Is there a complete gap above band 1 of a rectangular lattice with plane group p2mm?

An atom in the infinite continuum has H = −∇² + V with

V = −0.6 cos x − 0.8 cos x cos y.

The coordinates are the phases bᵢ·r of the cell's reciprocal basis, so ∇² = ∂x² + 0.5∂y², with energies in units of ħ²b₁²/2m. Reciprocal vectors G = (h, j) have integer entries, and |G|² = h² + 0.5j². Bound Δ = min E₂(k) − max E₁(k), over the whole Brillouin zone of the primitive cell.

Bounds are rounded outwards (lower ones down, upper ones up), and squared distances are rounded up. Percentages and bounds on Δ come from the printed numbers, unless marked “before rounding” or “by slope”.

Term by term, V ≥ v = −(0.6×1 + 0.8×1) = −1.4. Treated as separate oscillators (uncertified), the wells give Δ ≈ 0.68.

well at (in units of π) | per primitive cell | V | curvatures κ | quanta √(2κ) | lowest level
(0, 0) | 1 | −1.40 | 0.400, 1.40 | 0.894, 1.67 | −0.12
(1, 1) | 1 | −0.20 | 0.200, 0.400 | 0.632, 0.894 | 0.56

Symmetry and time reversal leave 1/4 of the zone, a quadrilateral with corners Γ = (0, 0), Y = (0, 1/2), X = (1/2, 0) and S = (1/2, 1/2), where |k|² ≤ 3/8. Plane waves up to a cutoff give upper bounds. On the rest H(k) ≥ d(G) = (|G| − |k|max)² − 1.4. If every d exceeds 0.5, subtracting Σ V|G⟩⟨G|V/(d − 0.5) over them (Schur) gives a lower matrix, whose levels below 0.5 are lower bounds at every k. Where a coarse search puts the edges, the two matrices give:

G² up to | waves | least d | E₁ at S | E₂ at Y
2 | 11 | (√3 − 0.612)² − 1.4 ≈ −0.1 | ≤ −0.208, no lower bound | ≤ 0.082, no lower bound
5.5 | 27 | (√6 − 0.612)² − 1.4 ≈ 2.0 | [−0.291, −0.277] | [0.0523, 0.0554]
11 | 51 | (√12 − 0.612)² − 1.4 ≈ 6.7 | [−0.282786, −0.282768] | [0.054510, 0.054513]

With 51 waves, the symmetry points and corners show that Δ ≤ 0.055 + 0.283 = 0.338:

k | levels for V = 0 | E₁ | E₂
Γ | 0, 1/2 (×2) | [−0.333, −0.332] | [0.292, 0.293]
Y | 1/8 (×2) | [−0.310, −0.309] | [0.054, 0.055]
X | 1/4 (×2) | [−0.298, −0.297] | [0.363, 0.364]
S | 3/8 (×4) | [−0.283, −0.282] | [0.192, 0.193]

In between, use that H(k) − |k|² is affine in k. Cut the domain into six cells and freeze the lowest state of each centre. Its energy is at least E₁ and convex in k, so the corners prove E₁ ≤ −0.237:

corners | top Ritz value there
Γ, Y, (1/4, 1/4) | −0.303, −0.267, −0.284
Γ, (1/4, 0), (1/4, 1/4) | −0.309, −0.308, −0.290
(1/4, 0), X, (1/4, 1/4) | −0.306, −0.260, −0.289
(1/4, 1/4), Y, (1/4, 1/2) | −0.284, −0.282, −0.285
(1/4, 1/4), (1/4, 1/2), S | −0.281, −0.284, −0.244
(1/4, 1/4), X, S | −0.273, −0.262, −0.237

For E₂, cut the domain afresh, and in each cell add to the lower matrix a large multiple of the projector on the centre's lowest state. That has rank one, so the least eigenvalue μ is still at most E₂. For any point c, μ − |k − c|² is concave in k, so its least value at the corners bounds the whole cell. With rounded entries this gives E₂ ≥ 0.044:

corners | μ there | c | squared distance to c | least difference
Γ, (0, 1/4), (1/4, 1/4) | 0.289, 0.120, 0.164 | (0.04, 0.25) | 0.033, 0.002, 0.045 | 0.118
Γ, X, S | 0.281, 0.346, 0.137 | (0.35, 0.35) | 0.184, 0.084, 0.034 | 0.097
(0, 1/4), Y, (1/8, 3/8) | 0.114, 0.044, 0.085 | Y | 0.032, 0, 0.024 | 0.044
(0, 1/4), (1/8, 3/8), (1/4, 1/4) | 0.121, 0.081, 0.168 | (1/8, 3/8) | 0.024, 0, 0.024 | 0.081
(1/4, 1/4), Y, (1/4, 1/2) | 0.154, 0.050, 0.100 | (0.02, 0.5) | 0.085, 0.001, 0.053 | 0.047
(1/4, 1/4), (1/4, 1/2), S | 0.151, 0.101, 0.187 | (1/4, 1/2) | 0.032, 0, 0.063 | 0.101

Conversely, E₁ ≥ −0.282786 at S and E₂ ≤ 0.054513 at Y, so Δ ≤ 0.337299. The slack is the distance to that, as a share of its size. Now bisect the worst cell repeatedly, each half keeping its parent's bound if that is better. Here the corner values and distances aren't rounded. For comparison, the last column uses only that √(E + 1.4) has slope at most 1 in k, with at least as many cells.

cells | max E₁ ≤ | min E₂ ≥ | Δ ≥ | slack | time | Δ ≥, by slope
2 + 2 | −0.148 | 0.024 | 0.172 | 49% | 8 ms | −1.198
6 + 6 | −0.237 | 0.044 | 0.281 | 17% | 32 ms | −0.474
24 + 24 | −0.2802 | 0.0544 | 0.3346 | 0.80% | 0.1 s | −0.054
100 + 24 | −0.282767 | 0.054491 | 0.337258 | 0.012% | 0.3 s | 0.188

So 0.337258 ≤ Δ ≤ 0.337299, and the gap is complete. Before rounding, the cutoff's uncertainty in the two levels behind the upper bound makes up 49% of this interval. Discarding the cells whose bounds rule them out puts the maximum within 0.077 of S and the minimum within 0.016 of Y, up to symmetry, so the gap is indirect. The oscillator estimate is about 2.0 times the gap.

The same proof at other depths gives:

V scaled by | max E₁ | min E₂ | Δ
0.25 | [0.239, 0.240] | [0.121, 0.122] | [−0.119, −0.117]
0.5 | [0.082, 0.083] | [0.109, 0.110] | [0.026, 0.028]
0.75 | [−0.093, −0.092] | [0.088, 0.089] | [0.180, 0.182]
1 | [−0.282786, −0.282767] | [0.054491, 0.054513] | [0.337258, 0.337299]

The gap opens between 0.25 and 0.5 times this depth.